Quantum energy of scalar vibrations on the stacked square–octagon lattice at T = 1/4

The infinite stacked square–octagon lattice has sites A, B, C and D in each cell (r₁,r₂,r₃). The bonds are A–A(0,0,1), A–B, A–C, A–D(0,−1,0), B–B(0,0,1), B–C(−1,0,0), B–D, C–C(0,0,1), C–D, D–D(0,0,1) and their translates, where a bare letter means cell 0. Each site has one displacement u, with mass 1. Bonds have energy ½κ(u − u′)², with κ = 1 on every bond. With ħ and Boltzmann's constant 1, bound W, the excess of the quantum over the classical mean energy per mode.

Bounds are rounded outwards (lower ones down, upper ones up), and the gaps between them come from the printed numbers.

W is the mean of g = T(y coth y − 1), y = 2√x, over the eigenvalues x = ω² of D, the matrix of force constants. As a sum of 2Tx/(x + ν²) over Matsubara frequencies ν, g(x) has derivatives of alternating sign. The largest absolute row sum of D is 10, so x ≤ 10.

Summing the squares in a row of Dᵏ gives the diagonal of D²ᵏ.
D²: 5² + 5×1² = 30; D⁴: 30² + 5×10² + 7×2² + 6×1² = 1434; D⁶: 200² + 4×87² + 86² + 7×30² + 6×15² + 2×6² + 14×3² + 2×2² + 8×1² = 85536.

For k = 0, 1, …, the moments mₖ = ⟨xᵏ⟩ begin 1, 5, 30, 200, 1434, 10850, 85536, 696260. The means of (10 − x)xᵏ begin 5, 20, 100, 566, 3490, 22964.

A Gauss, Radau or Lobatto rule replaces the spectrum by a few weighted nodes with the same moments up to order K, fixing none, one or both ends of x's range as nodes. The others are the roots of a polynomial that is orthogonal under the weight which vanishes at those ends. The rule integrates a Hermite interpolant of g, whose remainder has one sign, so rules with a node at 0 give lower bounds and the others upper bounds.
K = 1: Lobatto gives (1/2) g(0) + (1/2) g(10), so W ≥ 0.665.
   Gauss gives g(5), so W ≤ 0.869.
K = 2: Radau gives (1/6) g(0) + (5/6) g(6), so W ≥ 0.812.
   Radau gives (5/6) g(4) + (1/6) g(10) ≈ 0.626 + 0.222, so W ≤ 0.848.
K = 3: Lobatto gives (1/10) g(0) + (4/5) g(5) + (1/10) g(10) ≈ 0 + 0.6947 + 0.1331, so W ≥ 0.827.
   Gauss, from the roots of x² − 10x + 20, gives 0.5000 g(5 − √5) + 0.5000 g(5 + √5) ≈ 0.292 + 0.548, so W ≤ 0.840.
K = 4: Radau, from the roots of 10x² − 117x + 302, gives (17/302) g(0) + 0.60166 g(3.8444) + 0.34205 g(7.8556) ≈ 0 + 0.4399 + 0.3938, so W ≥ 0.8337.
   Radau, from the roots of 10x² − 83x + 132, gives 0.342045 g((83 − √1609)/20) + 0.601664 g((83 + √1609)/20) + (17/302) g(10) ≈ 0.16637 + 0.59604 + 0.07493, so W ≤ 0.8374.
K = 5: Lobatto, from the roots of 10x² − 100x + 217, gives (17/434) g(0) + 0.46083 g((50 − √330)/10) + 0.46083 g((50 + √330)/10) + (17/434) g(10) ≈ 0 + 0.2966 + 0.4864 + 0.0521, so W ≥ 0.8351.
   Gauss, from the roots of 5x³ − 75x² + 316x − 330, gives 0.21186 g((25 − √295)/5) + (34/59) g(5) + 0.211864 g((25 + √295)/5) ≈ 0.08134 + 0.50039 + 0.25470, so W ≤ 0.8365.
K = 6: Radau, from the roots of 935x³ − 15815x² + 80035x − 115768, gives 0.02628533 g(0) + 0.3130503 g(2.49541) + 0.5074905 g(5.67344) + 0.1531739 g(8.74559) ≈ 0 + 0.16989 + 0.47761 + 0.18820, so W ≥ 0.83570.
   Radau, from the roots of 935x³ − 12235x² + 44235x − 38082, gives 0.153174 g(1.25441) + 0.5074905 g(4.326562) + 0.31305 g(7.5046) + 0.0262853 g(10) ≈ 0.049451 + 0.401185 + 0.350545 + 0.034990, so W ≤ 0.83618.

Gaps are relative to the last row's midpoint, W ≈ 0.836, and some odd K are skipped.
K | W ≥ | W ≤ | gap/W
6 | 0.83570 | 0.83618 | 0.057%
7 | 0.83586 | 0.83605 | 0.023%
8 | 0.835949 | 0.836013 | 0.0077%
10 | 0.8359817 | 0.8359905 | 0.0011%
12 | 0.8359861 | 0.8359874 | 0.00016%
13 | 0.83598655 | 0.83598703 | 5.7×10⁻⁵%
These rules and 16 exact moments took 0.1 s. The Wigner–Kirkwood series begins 5/3 − 8/3 + 1280/189 − 30592/1575 ≈ −13.65, with growing terms. Over a range of T, K = 8 gives:
T | W ≥ | W ≤
1 | 0.380617 | 0.380618
1/2 | 0.624846 | 0.624847
1/4 | 0.835949 | 0.836013
1/8 | 0.95770 | 0.95846
1/16 | 1.0193 | 1.0210

Taking diagonal elements on C alone, with moments 1, 5, 30, 200, 1434, 10850, …, bounds its kinetic energy per coordinate: 0.54299327 ≤ ⟨p²/2m⟩ ≤ 0.54299352, where classically it is 1/8.